The order of the low levels of He₃H⁵⁺ (triangle with a long tail, R = 1.25 bohr)

Two electrons move in the continuum around fixed nuclei: He(1), He(2) and He(3) form an equilateral triangle of side R, and H is a distance 2R beyond He(3), on the line from the triangle's centre, where R = 1.25. In atomic units Ĥ = h₁ + h₂ + 1/r₁₂, with h = −∇²/2 − 2/r_He(1) − 2/r_He(2) − 2/r_He(3) − 1/r_H. Energies omit the nuclear repulsion, 3·4/1.25 + 2/2.5 + 2·2/3.637 ≈ 11.500. The point group is C2v, with He(1) at (0, 0.63, −0.82), He(2) at (0, −0.63, −0.82), He(3) at (0, 0, 0.26) and H at (0, 0, 2.76). Levels are numbered 1¹A₁, 2¹A₁, … in each sector. How much of their order can be proved?

Bounds are rounded outwards (lower ones down, upper ones up). Gaps come from the printed numbers.

The states of h below −1.74 are counted by the eigenvalues above 1 of its Birman–Schwinger kernel. Expanding that in 1540 Sturmians, with a bound on the rest, shows that eigenvalue number 15 is at most 0.962, so there are only 14: 7×a₁ + 3×b₂ + 3×b₁ + a₂. Gaussian orbitals |i⟩ approximate those, and 2×b₂ + 4×a₁ + 2×b₁ + a₂ more allow for correlation. Bounds on their residuals prove h ≥ Σ eᵢ|i⟩⟨i| − 1.74(1 − P), where P projects on all 23. These are the main ones used below, with their radius about the centre of charge, their mean inverse distance from each kind of centre (which shows where they sit) and their e:

orbital | √⟨r²⟩ | ⟨1/r_He(1)⟩ | ⟨1/r_He(3)⟩ | ⟨1/r_H⟩ | e
1a₁ | 0.941 | 1.32 | 1.40 | 0.32 | −6.281
2a₁ | 1.07 | 1.05 | 1.73 | 0.36 | −4.643
1b₂ | 1.26 | 1.52 | 0.80 | 0.28 | −4.570
1b₁ | 1.43 | 0.79 | 0.81 | 0.31 | −3.317
3a₁ | 2.0 | 0.57 | 0.71 | 0.49 | −2.801

Without repulsion a configuration has its bare energy, the sum of its e. A state with an electron outside P is only known to lie above −6.281 − 1.74 = −8.021, a ceiling on every bound from these orbitals. Bazley's projection restores part of the repulsion: by Cauchy–Schwarz, 1/r₁₂ is at least the operator that is (Q r₁₂ Q)⁻¹ on a set Q of configurations and 0 elsewhere, so that replacement lowers every level. Here Q holds all 529 products, and the true Ĥ in the same space gives upper bounds (8.9 s). Each gap is relative to the level's distance below the one-electron ion at −6.280.

level | leading configuration (uncertified) | its bare energy | lower | upper | gap
1¹A₁ | (1a₁)² 98% | −6.281 − 6.281 = −12.562 | −11.506 | −11.455 | 0.99%
1³A₁ | 1a₁ 2a₁ over 99% | −6.281 − 4.643 = −10.924 | −10.184 | −10.168 | 0.41%
1³B₂ | 1a₁ 1b₂ over 99% | −6.281 − 4.570 = −10.851 | −10.108 | −10.093 | 0.39%
2¹A₁ | 1a₁ 2a₁ 95% | −6.281 − 4.643 = −10.924 | −9.828 | −9.747 | 2.3%
1¹B₂ | 1a₁ 1b₂ 95% | −6.281 − 4.570 = −10.851 | −9.774 | −9.702 | 2.1%
1³B₁ | 1a₁ 1b₁ 98% | −6.281 − 3.317 = −9.598 | −8.913 | −8.898 | 0.57%
1¹B₁ | 1a₁ 1b₁ 96% | −6.281 − 3.317 = −9.598 | −8.794 | −8.755 | 1.6%
2³A₁ | 1a₁ 3a₁ 94% | −6.281 − 2.801 = −9.082 | −8.574 | −8.564 | 0.44%
3¹A₁ | 1a₁ 3a₁ 85% | −6.281 − 2.801 = −9.082 | −8.523 | −8.496 | 1.2%
2³B₂ | 2a₁ 1b₂ 99% | −4.643 − 4.570 = −9.213 | −8.502 | −8.484 | 0.82%
4¹A₁ | (2a₁)² 57% | −4.643 − 4.643 = −9.286 | −8.436 | −8.394 | 2.0%
2¹B₂ | 2a₁ 1b₂ 61% | −4.643 − 4.570 = −9.213 | −8.426 | −8.394 | 1.5%

The same calculation puts every other level at −8.256 or above, so exactly 7·1 + 5·3 = 22 states lie lower, counting each level's spin and spatial degeneracy. The proved order is 1¹A₁ < 1³A₁ < 1³B₂ < {2¹A₁, 1¹B₂} < 1³B₁ < 1¹B₁ < 2³A₁ < {3¹A₁, 2³B₂} < {4¹A₁, 2¹B₂}, with overlapping enclosures in braces. Repulsion puts 3¹A₁ below 4¹A₁, although 1a₁ 3a₁ starts 0.204 above (2a₁)².

Separate Temple–Lehmann bounds with correlated Gaussians narrow 1¹A₁ to [−11.4597486, −11.4597195], 1³A₁ to [−10.1695420, −10.1694899] and 1³B₂ to [−10.0948573, −10.0948249].

Where one configuration makes up at least half of both a triplet and a singlet of the same symmetry, the best of these enclosures test Hund's rule. The means are those of the pure configuration in each spin:

configuration | levels | ⟨r₁₂⟩ | ⟨1/r₁₂⟩ | singlet − triplet | lower level
1a₁ 2a₁ | 1³A₁, 2¹A₁ | 1.47, 1.03 | 0.770, 1.30 | [0.3414899, 0.4225420] | triplet
1a₁ 1b₂ | 1³B₂, 1¹B₂ | 1.47, 1.05 | 0.773, 1.27 | [0.3208249, 0.3928573] | triplet
1a₁ 1b₁ | 1³B₁, 1¹B₁ | 1.60, 1.40 | 0.725, 0.916 | [0.104, 0.158] | triplet
1a₁ 3a₁ | 2³A₁, 3¹A₁ | 2.13, 2.08 | 0.552, 0.667 | [0.041, 0.078] | triplet
2a₁ 1b₂ | 2³B₂, 2¹B₂ | 1.52, 1.39 | 0.744, 0.975 | [0.058, 0.108] | triplet